Closed-form bounds for a C₁₇H₁₃ radical with three hexagons in the Hubbard model

The molecule is C₁₇H₁₃, with the SMILES [CH2]c1ccc2ccc3ccc(C=C)cc3c2c1. Its 17 carbons, numbered in that order, have one π orbital each, and the 19 bonds are 1–2–…–13, 14–15–16–17, 2–17, 5–16, 8–15 and 11–14. The Hamiltonian is H = −t Σ hᵢⱼ + U Σ nᵢ↑nᵢ↓, where hᵢⱼ = Σσ (c†ᵢσ cⱼσ + h.c.) hops along a bond. Here t = 1 and U = 2, so energies are in units of t.

We bracket E₀, the lowest energy of this finite lattice model with 17 π electrons, from the bond graph and its spectrum. Working figures are rounded, while bounds come from interval arithmetic.

Bounds are rounded outwards (lower ones down, upper ones up), and working figures to the nearest. Gaps and percentages come from the printed bounds, and a percentage after “at least” is rounded down.

The graph is bipartite, with the nine atoms 1, 3, 5, 7, 9, 11, 13, 15 and 17 on one sublattice and eight on the other, so by Lieb's theorem the ground state has spin 1/2. Its adjacency matrix A has one zero eigenvalue, and the others are ±x, where y = x² solves y⁸ − 19y⁷ + 144y⁶ − 565y⁵ + 1246y⁴ − 1567y³ + 1086y² − 377y + 50 = 0. So x = 2.4635, 2.0771, 1.7364, 1.4142, 1.3427, 0.9286, 0.7701 and 0.5861. Dropping the repulsion gives E₀ ≥ −2Σx ≥ −22.638.

Langer and Mattis's bound splits H − 8.5 by spin, into two copies of Tσ + 0.5Σsᵢ(nᵢσ − ½), where Tσ is one spin's hopping and sᵢ = 2nᵢ,−σ − 1 = ±1 is conserved. With s the diagonal matrix of those signs, each is at least −½tr√(A² + 0.25 − 0.5(As + sA)). Changing sign on one sublattice reverses only the last term, so by concavity it can be dropped:
E₀ ≥ 8.5 − tr√(A² + 0.25) ≈ 8.5 − 2(2.5137 + 2.1364 + 1.8070 + 1.5000 + 1.4328 + 1.0547 + 0.9182 + 0.7704) − 0.5 = −16.2664, and the certified bound is E₀ ≥ −16.267.

Counting closed walks avoids the eigenvalues. From tr A² = 38, Jensen's inequality gives E₀ ≥ 8.5 − 17√(38/17 + 0.25) ≥ −18.301. The graph has 19 bonds, 27 two-bond paths, 37 three-bond paths, six three-armed stars and three 6-cycles, so tr A⁴ = 2×19 + 4×27 = 146 and tr A⁶ = 2×19 + 12×27 + 6×37 + 12×6 + 12×3 = 692. The Gauss rule with these moments of y = x² has nodes at the roots of 173y² − 1036y + 830, 0.9527 and 5.0357, with weights 11.6599 and 5.3401. It can only overestimate √(y + 0.25), whose fourth derivative is negative, so E₀ ≥ −16.565, which recovers 85% of the 2.034 that Jensen lost.

For upper bounds, let the two spins fill the negative levels of −A with opposite staggered potentials ±Δ. At Δ = 0.3, with ω = √(x² + Δ²), each eigenvalue ±x contributes −x²/ω to the hopping energy and Δ/ω to the total staggered moment.

x | eigenvalues | ω | x²/ω | Δ/ω
2.4635 | 2 | 2.4817 | 2.4454 | 0.1209
2.0771 | 2 | 2.0987 | 2.0557 | 0.1429
1.7364 | 2 | 1.7621 | 1.7111 | 0.1703
1.4142 | 2 | 1.4457 | 1.3834 | 0.2075
1.3427 | 2 | 1.3758 | 1.3104 | 0.2181
0.9286 | 2 | 0.9759 | 0.8836 | 0.3074
0.7701 | 2 | 0.8265 | 0.7175 | 0.3630
0.5861 | 2 | 0.6584 | 0.5217 | 0.4557
0.0000 | 1 | 0.3000 | 0.0000 | 1.0000

The hopping energy is −22.0576, and the moment per atom is m = 0.29245. Each atom's double occupancy is (1 − mᵢ²)/4, and uneven moments only lower the total, so this spin-density wave's repulsion is at most 8.5(1 − m²) ≈ 7.7730, and E₀ ≤ −14.284. A self-consistent unrestricted determinant reaches −14.401, with |n↑ − n↓| = 0.74 (1), 0.33 (17), 0.32 (13), 0.25 (3), 0.22 (12), 0.21 (4, 7), 0.20 (2), 0.19 (6), 0.18 (14), 0.16 (5), 0.15 (9, 16), 0.14 (10), 0.13 (11), 0.12 (15) and 0.11 (8) on the atoms in brackets.

A product of singlets puts the six-electron ground state on the hexagons {2, 3, 4, 5, 16, 17} and {8, 9, 10, 11, 14, 15} (at most −5.4094 each) and the two-electron one on 6–7 and 12–13 (1 − √5 = −1.2361 each), and leaves one electron on atom 1. The other five bonds average to zero, so E₀ ≤ −13.290.

With the unrestricted determinant, −16.267 ≤ E₀ ≤ −14.401, a gap of 13% of that state's binding energy from separate atoms. A matrix-product state of bond dimension 200 reaches −15.472, so at least 57% of that gap is on the upper side. Redoing the closed-form constructions at other U gives:

U | E₀ ≥ | ≤ spin-density wave | ≤ product of singlets | gap to the best of these
0.5 | −20.747 | −20.519 | −18.081 | 1.1%
1 | −19.066 | −18.412 | −16.325 | 3.6%
4 | −12.320 | −8.690 | −8.994 | 37%
8 | −7.992 | −4.635 | −5.040 | 59%
16 | −4.501 | −2.360 | −2.613 | 72%